Two strictly correlated electrons in a harmonic wire

On a continuous line, ρ is the density of oscillator levels of unit length, occupied by 1 in n = 0 and 1 in n = 1. Pairs at distance d repel with w = 1/d − 1/√(d² + 16). V is the least mean repulsion of any plan, a joint distribution of the two positions with density ρ.

Bounds on the repulsion are rounded outwards (lower ones down, upper ones up). Gaps come from the printed numbers.

Let N(x) be the mean number to the left of x. For falling, convex w, Seidl's plan is optimal (Colombo, De Pascale and Di Marino): draw t uniformly from (0, 1), and put the electrons where N(x) = t and t + 1. It keeps the count in every interval as steady as whole numbers allow. Here the electrons' territories meet at x = 0.00.

To bound its energy, cut t into K equal slices. Since w is convex, a pair's mean repulsion in a slice is at least w at its mean distance (Jensen), and at most the chord of w there, drawn across all distances that the positions' ranges allow (w at the least, if they are unbounded). For K = 5, with the chords from unrounded positions:
t | ranges of the positions | mean positions | repulsion ≥ | ≤
0 to 0.2 | −∞ to −1.30, 0.00 to 0.34 | −1.652, 0.174 | 0.320 | 0.530
0.2 to 0.4 | −1.30 to −0.94, 0.34 to 0.65 | −1.113, 0.498 | 0.388 | 0.417
0.4 to 0.6 | −0.94 to −0.65, 0.65 to 0.94 | −0.795, 0.795 | 0.396 | 0.420
0.6 to 0.8 | −0.65 to −0.34, 0.94 to 1.30 | −0.498, 1.113 | 0.388 | 0.417
0.8 to 1 | −0.34 to 0.00, 1.30 to ∞ | −0.174, 1.652 | 0.320 | 0.530

Averaging over the slices, with the last upper bound standing for V in gap/V:
K | V ≥ | V ≤ | gap/V | time
1 | 0.360 | no bound | – | <0.01 s
2 | 0.360 | 1.015 | 179% | <0.01 s
5 | 0.3624 | 0.4628 | 27% | 0.01 s
20 | 0.3649 | 0.3743 | 2.6% | 0.04 s
100 | 0.36537 | 0.36622 | 0.23% | 0.2 s
500 | 0.365428 | 0.365525 | 0.027% | 0.9 s

The dual certificate is the Kantorovich potential u, whose slope at x is the leftward force from the other electron when one is at x. With u(−∞) = 0, uncertified and from unrounded positions:
x | ρ | N(x) | the other | u′ | u
−2 | 0.093 | 0.025 | 0.0 | 0.217 | 0.274
−1.75 | 0.19 | 0.060 | 0.1 | 0.269 | 0.335
−1.5 | 0.33 | 0.123 | 0.2 | 0.319 | 0.409
−1.25 | 0.49 | 0.225 | 0.4 | 0.355 | 0.493
−1 | 0.62 | 0.365 | 0.6 | 0.373 | 0.585
−0.75 | 0.68 | 0.530 | 0.8 | 0.376 | 0.679
−0.5 | 0.66 | 0.699 | 1.1 | 0.367 | 0.772
−0.25 | 0.60 | 0.856 | 1.4 | 0.329 | 0.860
0.25 | 0.60 | 1.144 | −1.4 | −0.329 | 0.860
0.5 | 0.66 | 1.301 | −1.1 | −0.367 | 0.772
0.75 | 0.68 | 1.470 | −0.8 | −0.376 | 0.679
1 | 0.62 | 1.635 | −0.6 | −0.373 | 0.585
1.25 | 0.49 | 1.775 | −0.4 | −0.355 | 0.493
1.5 | 0.33 | 1.877 | −0.2 | −0.319 | 0.409
1.75 | 0.19 | 1.940 | −0.1 | −0.269 | 0.335
2 | 0.093 | 1.975 | 0.0 | −0.217 | 0.274